24 strictly correlated electrons in a harmonic dot

In the continuous plane, 24 electrons have the angle-averaged density ρ of oscillator orbitals of unit length. By radial nodes and angular momentum, the occupations are 2 in (0, 0), 4 in (0, 1), 2 in (1, 0), 4 in (0, 2), 4 in (1, 1), 4 in (0, 3), 2 in (2, 0) and 2 in (1, 2). Pairs at distance d repel with w = 1/d − 1/√(d² + 4). V is the least mean repulsion of any plan, a joint distribution of the 24 positions with density ρ.

Bounds on V are rounded outwards (lower ones down, upper ones up), and percentages come from the printed numbers unless stated otherwise.

A first bound uses only ∫r²ρ = 2·1 + 4·2 + 2·3 + 4·3 + 4·4 + 4·4 + 2·5 + 2·5 = 80. As Σ_{i<j} d² = 24Σ|r_i|² − |Σr_i|², the mean d² of the 276 pairs is at most (2/23)·80 ≈ 6.96, and since w is falling and convex in d², V is at least 276 times w at that d²: V ≥ 21.2.

Upper bounds. The mean number N(r) within r is 1, 2, … at r = 0.424, 0.615, 0.766, 0.894, 1.01, 1.11, 1.21, 1.30, 1.40, 1.49, 1.58, 1.67, 1.76, 1.85, 1.94, 2.03, 2.12, 2.22, 2.32, 2.43, 2.55, 2.71, 2.93. Cut ρ into 2400 thin annuli of equal weight, deal them into 100 equally likely configurations, optimize each one's angles and rotate it at random. Placing electrons at N(r) = t, 1 + t, 2 + t, … for 0 < t < 1 gives V ≤ 52.937, the zigzag t, 2 − t, 2 + t, 4 − t, 4 + t, … gives 52.807, and annealing the deal gives 52.705 (22 s).

Lower bounds. Suppose w ≥ g = u(r) + u(r′) + Σ_{l≤L} K_l(r, r′) cos lθ at all radii and mutual angles θ, where each kernel K_l is positive semidefinite. Summed over all pairs and self-pairs, its term is a sum of squared multipole moments, which average at least those of ρ (zero for l > 0). So V ≥ 23∫ρu + ½∬ρρK₀ − ½Σ∫ρK_l(r, r). A semidefinite program finds g in 22 radial splines, and interval arithmetic checks it everywhere, lowering it slightly where needed. Gaps to the best plan are relative to its repulsion:
L | unknowns | V ≥ | gap | time | g at r = r′ = 1.7
0 | 253 | 19.368 | 63% | 5 s | 0.0406
1 | 506 | 33.834 | 36% | 10 s | 0.0958 + 0.1014 cos θ
2 | 759 | 42.412 | 20% | 10 s | 0.1503 + 0.1931 cos θ + 0.0834 cos 2θ
3 | 1012 | 47.237 | 10% | 13 s | 0.1948 + 0.2614 cos θ + 0.1397 cos 2θ + 0.0564 cos 3θ
4 | 1265 | 49.874 | 5.4% | 14 s | 0.2301 + 0.3177 cos θ + 0.1887 cos 2θ + 0.0972 cos 3θ + 0.0366 cos 4θ
6 | 1771 | 52.040 | 1.3% | 22 s | 0.2764 + 0.3944 cos θ + 0.2515 cos 2θ + 0.1495 cos 3θ + 0.0821 cos 4θ + 0.0399 cos 5θ + 0.0144 cos 6θ
8 | 2277 | 52.536 | 0.32% | 36 s | 0.3004 + 0.4358 cos θ + 0.2876 cos 2θ + 0.1807 cos 3θ + 0.1086 cos 4θ + 0.0611 cos 5θ + 0.0312 cos 6θ + 0.0139 cos 7θ + 0.0043 cos 8θ
12 | 3289 | 52.591 | 0.22% | 94 s | 0.3071 + 0.4473 cos θ + 0.2979 cos 2θ + 0.1902 cos 3θ + 0.1167 cos 4θ + 0.0682 cos 5θ + 0.0372 cos 6θ + 0.0185 cos 7θ + 0.0079 cos 8θ + 0.0026 cos 9θ + 0.0006 cos 10θ + 0.0001 cos 11θ
Terms of g under 0.00005 in size are left out.

So 52.591 ≤ V ≤ 52.705. What follows is uncertified. In the best plan, multipole fluctuations account for 4% of the unrounded gap (l = 1), 4% (l = 2), 5% (l = 3), 3% (l = 4), 3% (l = 5), 3% (l = 6) and 2% (l = 8). The rest is any other l, w − g on the plan's pairs, and discretization.

The bound's derivative approximates the Kantorovich potential v = δV/δρ; a trap −v would balance the repulsion. The last three columns are averages over the best plan, for an electron at r and for the count within r:
r | N(r) | ρ | v − v(3.3) | outward force | distance to nearest neighbour | count's variance
0.18 | 0.19 | 1.9 | 6.74 | 0.52 | 0.80 | 0.2
0.32 | 0.59 | 1.8 | 6.64 | 0.84 | 0.80 | 0.2
0.78 | 3.10 | 1.5 | 5.99 | 1.9 | 0.81 | 0.4
1.1 | 5.89 | 1.4 | 5.31 | 2.4 | 0.84 | 0.7
1.3 | 7.96 | 1.3 | 4.81 | 2.6 | 0.86 | 0.7
1.6 | 11.26 | 1.1 | 3.97 | 2.9 | 0.90 | 0.6
1.8 | 13.48 | 0.98 | 3.37 | 3.1 | 0.93 | 0.5
2 | 15.70 | 0.87 | 2.76 | 3.1 | 0.97 | 0.7
2.2 | 17.84 | 0.75 | 2.17 | 2.9 | 1.1 | 0.5
2.5 | 20.60 | 0.50 | 1.39 | 2.4 | 1.1 | 1.2
3.1 | 23.45 | 0.11 | 0.258 | 1.4 | 1.4 | 0.2
3.3 | 23.76 | 0.050 | 0 | 1.2 | 1.6 | 0.2

How closely the rounded series for g follow w at r = r′ = 1.7 (rounded and not yet lowered, they can slightly exceed it):
θ | w | L = 1 | L = 2 | L = 4 | L = 12
15° | 1.7652 | 0.1937 | 0.4090 | 0.7874 | 1.1964
30° | 0.6787 | 0.1836 | 0.3592 | 0.5813 | 0.6692
45° | 0.3495 | 0.1675 | 0.2868 | 0.3494 | 0.3467
60° | 0.2073 | 0.1465 | 0.2052 | 0.1791 | 0.2070
75° | 0.1357 | 0.1220 | 0.1281 | 0.0985 | 0.1351
90° | 0.0962 | 0.0958 | 0.0669 | 0.0780 | 0.0960
105° | 0.0729 | 0.0696 | 0.0281 | 0.0715 | 0.0729
120° | 0.0587 | 0.0451 | 0.0121 | 0.0558 | 0.0585
150° | 0.0444 | 0.0080 | 0.0248 | 0.0310 | 0.0445
180° | 0.0406 | −0.0056 | 0.0406 | 0.0405 | 0.0405

Each program's dual is a relaxed pair distribution. In any plan 24 + 2⟨Σ_{i<j} cos lθ⟩ is a mean square, but these distributions need to keep it nonnegative only for l ≤ L:
l | L = 1 | L = 2 | L = 4 | L = 12 | plan
1 | 0.1 | 0.3 | 0.1 | 0.4 | 0.4
2 | −519 | 0.4 | 0.7 | 0.4 | 0.5
3 | 91 | −505 | 2.9 | 0.7 | 1.7
4 | 549 | 107 | 0.5 | 7 | 7
5 | −84 | 67 | −438 | 4 | 3
6 | −472 | 510 | 137 | 1.9 | 4